Effective mass along ∇x from the ground state's density, in an oblique lattice with plane group p2

In the infinite continuum, H = −∇² + (∇²√ρ)/√ρ has ground state √ρ, where

ρ = 1 + 0.5 C₁ − 0.3 C₂
C₁ = cos y
C₂ = cos(x − y)

The coordinates are the phases of the reciprocal basis vectors, in which ∇² = ∂x² + 0.5∂x∂y + 1.25∂y². For small k along ∇x the lowest band is φ|k|². Bound φ = m/m*, which is also a mean-field condensate's superfluid fraction at this density.

Bounds are rounded outwards (lower ones down, upper ones up). Percentages come from the printed numbers.

For periodic u, the state √ρ exp(iκ(x + u)) has energy κ²J, where J = ⟨ρ|∇(x + u)|²⟩ is a mean over the cell. The best u is exact to order κ², so φ = min J. Term by term, 0.2 ≤ ρ ≤ 1.8, so φ ≥ 0.2. By Cauchy–Schwarz, any conserved current also gives a lower bound. A uniform one gives φ ≥ 1/⟨1/ρ⟩ ≥ 0.77. At fixed x, ρ averages to 1, so no u(x) improves on φ ≤ 1.

Any u has a residual r = ∇·ρ∇(x + u), and correcting it would lower J by exactly ⟨r (−∇·ρ∇)⁻¹ r⟩. Replacing ρ there by its extremes puts the minimum between J − R/0.2 and J − R/1.8, where R = ⟨r (−∇²)⁻¹ r⟩. These six waves are needed, with −∇²f = tf:

wave | t | mean square
f₁ = sin y | 1.25 | 1/2
f₂ = sin(x − y) | 1.75 | 1/2
f₃ = sin x | 1 | 1/2
f₄ = sin(x − 2y) | 5 | 1/2
f₅ = sin 2y | 5 | 1/2
f₆ = sin(2x − 2y) | 7 | 1/2

∇x·∇C₁ = −0.25 f₁ and ∇x·∇C₂ = −0.75 f₂. So u = 0 has r = −0.125 f₁ + 0.225 f₂ and R = 0.125²×(1/2)/1.25 + 0.225²×(1/2)/1.75 ≈ 0.020714, giving 0.896 ≤ φ ≤ 0.989. Next vary u in f₁ and f₂.

−∇·(C₁∇f₁) = (5/4) f₅
−∇·(C₂∇f₁) = (1/8) f₃ − (9/8) f₄
−∇·(C₁∇f₂) = (3/8) f₃ + (11/8) f₄
−∇·(C₂∇f₂) = (7/4) f₆

With coefficients c₁ and c₂, J = 1 + 0.125 c₁ − 0.225 c₂ + 0.625 c₁² + 0.875 c₂². Near its minimum, u = −0.1 f₁ + 0.13 f₂ has J ≈ 0.97929 and
r = −0.0025 f₂ − 0.028125 f₃ − 0.055625 f₄ + 0.0625 f₅ + 0.06825 f₆.
Then R ≈ 0.00143 (its largest parts being 28% from f₃, 27% from f₅ and 23% from f₆), so 0.9721 ≤ φ ≤ 0.9785. The best u has the symmetry of ∇x·∇ρ, and all such waves up to a cutoff give:

symmetrized waves in u | J ≤ | φ ≥ | φ ≤ | width/(1 − φ) | time
3 with t ≤ 1.75 | 0.9789 | 0.9734 | 0.9783 | 22% | 0.9 ms
8 with t ≤ 5 | 0.9781 | 0.9759 | 0.9779 | 8.9% | 0.5 ms
18 with t ≤ 11.75 | 0.97762 | 0.97719 | 0.97758 | 1.7% | 0.7 ms
40 with t ≤ 28 | 0.977505 | 0.977490 | 0.977504 | 0.062% | 0.9 ms
89 with t ≤ 61.25 | 0.97750079 | 0.97750038 | 0.97750075 | 0.0016% | 1 ms

So 1.02301711 ≤ m*/m ≤ 1.02301751. Second order in ρ − 1 gives 1 − 0.020714, which is provably too high, by about 7.9% of 1 − φ. Along ∇y, φ lies in [0.8339, 0.8340], so that direction is heavier.

Changing the modulation gives:

ρ | second order | certified φ
1 + 0.25 C₁ − 0.15 C₂ | 0.9948 | [0.9947, 0.9948]
1 − 0.3 C₂ | 0.9855 | [0.9851, 0.9852]
1 + 0.5 C₁ | 0.9938 | [0.9933, 0.9934]